Ground state of 28 particles with the Yukawa repulsion exp(−r)/r on a cone

28 identical classical particles lie on the cone z = 4ρ, ρ ≤ 1 (ρ is the distance from the z axis). Each of the 378 pairs adds v = exp(−r)/r, with r the straight-line distance. Enclose the lowest energy E₀ over all configurations.

Bounds are rounded outwards (lower ones down, upper ones up). Gaps come from the printed bounds.

The tangent in r² at r = 3.06 gives v ≥ 0.046428 − 0.003322r² (rounded outwards). All points lie in a ball of squared radius 289/64, so Σ_pairs r² ≤ 3540.25, and E₀ ≥ 5.7. A regular 28-gon at ρ = 1 has the distances 0.224, 0.445, 0.661, 0.868, 1.064, 1.247, 1.414, 1.564, 1.693, 1.802, 1.888, 1.95, 1.987, 2. Unrounded, they give v = 3.57, 1.44, 0.782, 0.484, 0.324, 0.230, 0.172, 0.134, 0.109, 0.0916, 0.0802, 0.0730, 0.0690, 0.0677, so E₀ ≤ 213.

The best of 600 numerical descents (point group C1), with its particles grouped by place on the meridian, and with distances and energies from the unrounded positions:
particles | ρ | z | azimuths φ (°) | nearest r | Σv within
1 | 0 | 0 | – | 0.413 | 0
1 | 0.1 | 0.401 | 34 | 0.413 | 0
1 | 0.202 | 0.808 | 208 | 0.507 | 0
1 | 0.273 | 1.09 | 15 | 0.55 | 0
2 | 0.37 to 0.4 | 1.48 to 1.6 | 144 272 | 0.7 | 0.71
1 | 0.459 | 1.835 | 37 | 0.756 | 0
1 | 0.559 | 2.237 | 177 | 0.756 | 0
3 | 0.599 | 2.39 to 2.41 | 95 257 340 | 0.76 to 0.78 | 1.19
6 | 0.76 to 0.81 | 3.05 to 3.23 | 39 98 157 217 280 340 | 0.78 to 0.81 | 4.90
11 | 1 | 4 | 0 32 65 98 131 163 196 228 261 294 327 | 0.56 to 0.57 | 17.92
Pairs between rows add 45.35. The total, verified and rounded up, gives E₀ ≤ 70.07.

Let K(x, x′) = Σ_m K_m(s, s′) cos m(φ − φ′), s being the place on the meridian. If each K_m is a positive semidefinite form in a few functions of s, then Σ_ij K, with i = j included, is a sum of squares. Subtracting it and sharing the one-body terms among the pairs gives E₀ ≥ 378 min [v − 2K(x, x′) + W(x) + W(x′)] with W = −K(x, x)/27. With functions adapted to the trial configuration above, a semidefinite program picks K at sampled positions, and the minimum is then bounded rigorously on small cells that cover all positions. Its dual, the relaxed optimum, is a pair distribution that no configuration need have. The table gives its (uncertified) particle count and mean z in zones cut midway between the rows above. Gaps are relative to 28a|v′(a)| = 44.0, with a = 0.566 the median nearest distance.
functions for m = 0, 1, … | relaxed optimum | lower bound | gap | seconds
7 3 2 | 2.29 at ≈0, 0.05 at 0.42, 0.5 at 0.75, 1.79 at 1.08, 1.31 at 1.37, 0.59 at 1.83, 1.65 at 2.23, 2.63 at 2.43, 2.56 at 3.1, 14.63 at 3.99 | 53.0 | 39% | 4.5
9 5 3 2 1 | 1.75 at ≈0, 0.21 at 0.51, 1.83 at 0.78, 0.18 at 1.01, 2.11 at 1.53, 1.72 at 1.88, 0.45 at 2.24, 2.43 at 2.66, 4.38 at 2.94, 12.94 at 3.99 | 63.22 | 16% | 6.1
12 9 6 5 3 2 1 | 1.4 at ≈0, 0.28 at 0.49, 1.45 at 0.64, 1.2 at 1.2, 1.42 at 1.49, 1.21 at 1.81, 1.87 at 2.17, 1.95 at 2.5, 5.61 at 3.1, 11.61 at 4 | 68.03 | 4.6% | 6.8
13 12 11 9 7 6 4 3 2 1 1 | 1.24 at ≈0, 1.25 at 0.51, 0.45 at 0.81, 1.5 at 1.14, 1.55 at 1.59, 1.5 at 1.83, 0.5 at 2.22, 3.47 at 2.45, 5.74 at 3.17, 10.8 at 4 | 69.25 | 1.9% | 20
13 12 12 11 10 8 6 5 3 2 1 1 | 1.23 at ≈0, 1.26 at 0.51, 0.44 at 0.82, 1.58 at 1.14, 1.62 at 1.62, 1.3 at 1.83, 0.6 at 2.21, 3.46 at 2.45, 5.75 at 3.18, 10.76 at 4 | 69.28 | 1.8% | 21

A harmonic costs nothing on a thin ring where its own sum vanishes. On the trial's largest row, the unrounded angles give Σ_ij cos m(φ − φ′) = 0.0003, 0.002, 0.002, 0.0005, 0.001, 0.001, 0.001, 0.01, 0.04, 0.03, 120.73 for m = 1 to 11. Of the best kernel's gap of 0.79 (with shares from unrounded values), 11% is the trial's Σ_ij K, led by m = 0 (7%). Passing from sampled positions to whole cells loses 68%, and the rest is pairs above the minimum.

The number n of particles with z < 2.75 is 11 in the trial and 11.49 in the best kernel's relaxed optimum. Once n is fixed, pairs with two, one or no particles there can have separate minima. For n = 11 a new kernel gives 55 × 0.18167 + 187 × 0.1843 + 136 × 0.18515 ≥ 69.63. One more kernel is made for n = 0 to 10 together and one for n = 12 to 28 together (58 s in all), and each n takes the best bound from any kernel, the earlier ones included:
n | E, at least
0 to 7 | 70.09
8 | 69.97
9 | 69.84
10 | 69.72
11 | 69.63
12 | 69.62
13 | 69.65
14 | 69.69
15 | 69.71
16 | 69.74
17 | 69.77
18 | 69.79
19 | 69.81
20 | 69.83
21 | 69.85
22 | 69.86
23 | 69.88
24 | 69.89
25 to 26 | 69.90
27 to 28 | 69.91
Bounds above 70.07 rule out all but n = 8 to 28 for a ground state. In all, 69.62 ≤ E₀ ≤ 70.07, a gap of 1.0% against the tangent's 146%.